One electron in SO₂³¹⁺, with neighbouring nuclei 0.5 bohr apart

Nuclei of charges 8, 16 and 8 are fixed in that order on a line, 0.5 bohr apart. In atomic units and in the continuum, an electron has h = −∇²/2 − Σ Zₖ/rₖ. Bound its lowest level E.

Final and intermediate bounds are rounded outwards (lower ones down, upper ones up), with their coefficients rounded in the safe direction. Gaps come from the printed bounds.

1. The united atom. With kinetic shares 1/4, 1/2, 1/4, h is an average of atoms of charge 32, so E ≥ −32²/2 = −512.

2. A ball around each nucleus. For any vector field F, −∇² ≥ div F − F². Take F outward, of size Z(1 − x²) with x = r/a, in disjoint balls of radius a, and zero outside. In a ball that leaves the potential −W, with W ≤ Z²(1 − x²)²/2 + 2Zx/a + Σ Zₖ/(dₖ − ax), summed over the other nuclei at distances dₖ. That sum is convex, so it lies below its chord. The resulting quartic is convex for x ≥ 0.6, and below that x² − x⁴/2 ≥ 0.82x². Outside the balls the attraction is harmonic, so it peaks on a surface, where it's below W. Hence E ≥ −max W.
Nuclei 1 and 3, a = 0.2: the chord runs from 16/0.5 + 8 = 40 to 16/0.3 + 8/0.8 ≤ 63.34, so
W ≤ 72 + 103.4x − 64x² + 32x⁴ ≤ max(72 + 0.6·103.4 − 0.36·52.48, 143.4) = 143.4.
Nucleus 2, a = 0.3: the chord runs from 16/0.5 = 32 to 16/0.2 = 80, so
W ≤ 160 + 154.7x − 256x² + 128x⁴ ≤ max(160 + 154.7²/(4·209.92), 186.7) ≤ 188.6.
So E ≥ −188.6.

3. A trial state. Put e^(−s) at nucleus 2, with s = 16r. Its kinetic energy is (1/2)·16², and its potential is 16·v(s), with v = 1/s − (1/s + 1)e^(−2s).
Charge 16 at the centre: v = 1.
Charge 16 at distance 0.5: s = 8 and v ≥ 0.12499.
So E ≤ (1/2)·16² − 16·(16 + 16·0.12499) ≤ −159.9.

Result: −188.6 ≤ E ≤ −159.9. Relative to the trial state's total binding, 159.9, the gaps are 220% (united atom) and 17.9% (balls). The nuclei repel by 256/0.5 + 64 = 576, so the total is at least 387.4, above the −128 of separated nuclei.

Second case. Nuclei of charges 8, 16 and 8 are fixed in that order on a line, 0.8 bohr apart.

1. The united atom. As in the last case.

2. A ball around each nucleus.
Nuclei 1 and 3, a = 0.32: the chord runs from 16/0.8 + 8/1.6 = 25 to 16/0.48 + 8/1.28 ≤ 39.59, so
W ≤ 57 + 64.59x − 64x² + 32x⁴ ≤ max(57 + 0.6·64.59 − 0.36·52.48, 89.59) ≤ 89.6.
Nucleus 2, a = 0.48: the chord runs from 16/0.8 = 20 to 16/0.32 = 50, so
W ≤ 148 + 96.67x − 256x² + 128x⁴ ≤ max(148 + 96.67²/(4·209.92), 116.67) ≤ 159.2.
So E ≥ −159.2.

3. A trial state. Put e^(−s) at nucleus 2, with s = 16r. Its kinetic energy is (1/2)·16², and its potential is 16·v(s), with v = 1/s − (1/s + 1)e^(−2s).
Charge 16 at the centre: v = 1.
Charge 16 at distance 0.8: s = 12.8 and v ≥ 0.078124.
So E ≤ (1/2)·16² − 16·(16 + 16·0.078124) ≤ −147.9.

Result: −159.2 ≤ E ≤ −147.9. Relative to the trial state's total binding, 147.9, the gaps are 246% (united atom) and 7.6% (balls). The nuclei repel by 256/0.8 + 64/1.6 = 360, so the total is at least 200.8, above the −128 of separated nuclei.

Third case. Nuclei of charges 8, 16 and 8 are fixed in that order on a line, 2 bohr apart.

1. The united atom. As in the last case.

2. A ball around each nucleus.
Nuclei 1 and 3, a = 0.8: the chord runs from 16/2 + 8/4 = 10 to 16/1.2 + 8/3.2 ≤ 15.84, so
W ≤ 42 + 25.84x − 64x² + 32x⁴ ≤ max(42 + 25.84²/(4·52.48), 35.84) ≤ 45.2.
Nucleus 2, a = 1.2: the chord runs from 16/2 = 8 to 16/0.8 = 20, so
W ≤ 136 + 38.67x − 256x² + 128x⁴ ≤ max(136 + 38.67²/(4·209.92), 46.67) ≤ 137.8.
So E ≥ −137.8.

3. A trial state. Put e^(−s) at nucleus 2, with s = 16r. Its kinetic energy is (1/2)·16², and its potential is 16·v(s), with v = 1/s − (1/s + 1)e^(−2s).
Charge 16 at the centre: v = 1.
Charge 16 at distance 2: s = 32 and v ≥ 0.031249.
So E ≤ (1/2)·16² − 16·(16 + 16·0.031249) ≤ −135.9.

Result: −137.8 ≤ E ≤ −135.9. Relative to the trial state's total binding, 135.9, the gaps are 277% (united atom) and 1.4% (balls). A Gaussian basis gives −136.0 (uncertified), 1.8 above the lower bound and 0.1 below the upper. The nuclei repel by 256/2 + 64/4 = 144, so the total is at least 6.2, above the −128 of separated nuclei.